Closed-form bounds for a benzenoid C₃₀H₁₆ hydrocarbon of eight rings in the Hubbard model

The molecule is C₃₀H₁₆, with the SMILES c1ccc2c(c1)cc1ccc3ccc4c5ccccc5c5cccc6c2c1c3c4c56. Its 30 carbons, numbered in that order, have one π orbital each, and the 37 bonds are 1–2–3–4–5–6, 7–8–…–30, 1–6, 4–26, 5–7, 8–27, 11–28, 14–29, 15–20, 21–30 and 25–30. The Hamiltonian is H = −t Σ hᵢⱼ + U Σ nᵢ↑nᵢ↓, where hᵢⱼ = Σσ (c†ᵢσ cⱼσ + h.c.) hops along a bond. Here t = 1 and U = 6, so energies are in units of t.

We bracket E₀, the lowest energy of this finite lattice model with 30 π electrons, from the bond graph and its spectrum. Working figures are rounded, while bounds come from interval arithmetic.

Bounds are rounded outwards (lower ones down, upper ones up), and working figures to the nearest. Gaps and percentages come from the printed bounds, and a percentage after “at least” is rounded down.

The graph is bipartite, with the 15 atoms 1, 3, 5, 8, 10, 12, 14, 16, 18, 20, 22, 24, 26, 28 and 30 on one sublattice and 15 on the other, so by Lieb's theorem the ground state has spin 0. Its adjacency matrix A has no zero eigenvalues, and the eigenvalues are ±x, where y = x² solves y¹⁵ − 37y¹⁴ + 608y¹³ − … − 1296 = 0. So x = 2.68574, 2.37993, 2.16378, 2.02445, 1.78104, 1.59153, 1.46338, 1.33819, 1.18599, 1.13380, 1, 0.88781, 0.82354, 0.64174 and 0.36712. Dropping the repulsion gives E₀ ≥ −2Σx ≥ −42.937.

At half filling the repulsion equals 3Σ(nᵢ − 1)². Give each atom all of its repulsion and half of each hop. Its d neighbours act as one orbital with hopping √d/2, so that star's lowest energy is 1.5 − √(2.25 + d). With 16 of degree 2 and 14 of degree 3, E₀ ≥ −16×0.5616 − 14×0.7913 = −20.0638.

Langer and Mattis's bound splits H − 45 by spin, into two copies of Tσ + 1.5Σsᵢ(nᵢσ − ½), where Tσ is one spin's hopping and sᵢ = 2nᵢ,−σ − 1 = ±1 is conserved. With s the diagonal matrix of those signs, each is at least −½tr√(A² + 2.25 − 1.5(As + sA)). Changing sign on one sublattice reverses only the last term, so by concavity it can be dropped:
E₀ ≥ 45 − tr√(A² + 2.25) ≈ 45 − 2(3.0762 + 2.8132 + 2.6329 + 2.5196 + 2.3285 + 2.1870 + 2.0956 + 2.0102 + 1.9122 + 1.8803 + 1.8028 + 1.7430 + 1.7112 + 1.6315 + 1.5443) = −18.7770, and the certified bound is E₀ ≥ −18.777.

For upper bounds, let the two spins fill the negative levels of −A with opposite staggered potentials ±Δ. At Δ = 2.6, with ω = √(x² + Δ²), each eigenvalue ±x contributes −x²/ω to the hopping energy and Δ/ω to the total staggered moment.

x | eigenvalues | ω | x²/ω | Δ/ω
2.68574 | 2 | 3.738 | 1.930 | 0.696
2.37993 | 2 | 3.525 | 1.607 | 0.738
2.16378 | 2 | 3.383 | 1.384 | 0.769
2.02445 | 2 | 3.295 | 1.244 | 0.789
1.78104 | 2 | 3.152 | 1.006 | 0.825
1.59153 | 2 | 3.048 | 0.831 | 0.853
1.46338 | 2 | 2.984 | 0.718 | 0.871
1.33819 | 2 | 2.924 | 0.612 | 0.889
1.18599 | 2 | 2.858 | 0.492 | 0.910
1.13380 | 2 | 2.836 | 0.453 | 0.917
1.00000 | 2 | 2.786 | 0.359 | 0.933
0.88781 | 2 | 2.747 | 0.287 | 0.946
0.82354 | 2 | 2.727 | 0.249 | 0.953
0.64174 | 2 | 2.678 | 0.154 | 0.971
0.36712 | 2 | 2.626 | 0.051 | 0.990

The hopping energy is −22.754, and the moment per atom is m = 0.8700. Each atom's double occupancy is (1 − mᵢ²)/4, and uneven moments only lower the total, so this spin-density wave's repulsion is at most 45(1 − m²) ≈ 10.940, and E₀ ≤ −11.813. A self-consistent unrestricted determinant reaches −11.835, with |n↑ − n↓| = 0.89 (1, 2, 3, 6, 7, 9, 10, 12, 13, 16, 17, 18, 19, 22, 23, 24), 0.85 (26) and 0.84 (4, 5, 8, 11, 14, 15, 20, 21, 25, 27, 28, 29, 30) on the atoms in brackets.

A product of singlets puts the six-electron ground state on the hexagons {1, 2, 3, 4, 5, 6}, {11, 12, 13, 14, 28, 29}, {15, 16, 17, 18, 19, 20} and {21, 22, 23, 24, 25, 30} (at most −2.6485 each) and the two-electron one on 7–8, 9–10 and 26–27 (3 − √13 = −0.6056 each). The other 10 bonds average to zero, so E₀ ≤ −12.410.

With the product of singlets, −18.777 ≤ E₀ ≤ −12.410, a gap of 51% of that state's binding energy from separate atoms. A matrix-product state of bond dimension 200 reaches −14.783, so at least 37% of that gap is on the upper side. Redoing the closed-form constructions at other U, with Δ retuned (to 0, the free determinant, for U ≤ 2), gives:

U | E₀ ≥ | ≤ spin-density wave | ≤ product of singlets | gap to the best of these
0.5 | −39.399 | −39.186 | −34.397 | 0.54%
1 | −36.268 | −35.436 | −31.089 | 2.3%
2 | −31.047 | −27.936 | −25.345 | 11%
4 | −23.636 | −16.909 | −17.160 | 38%
8 | −15.428 | −9.022 | −9.608 | 61%
16 | −8.733 | −4.595 | −4.979 | 75%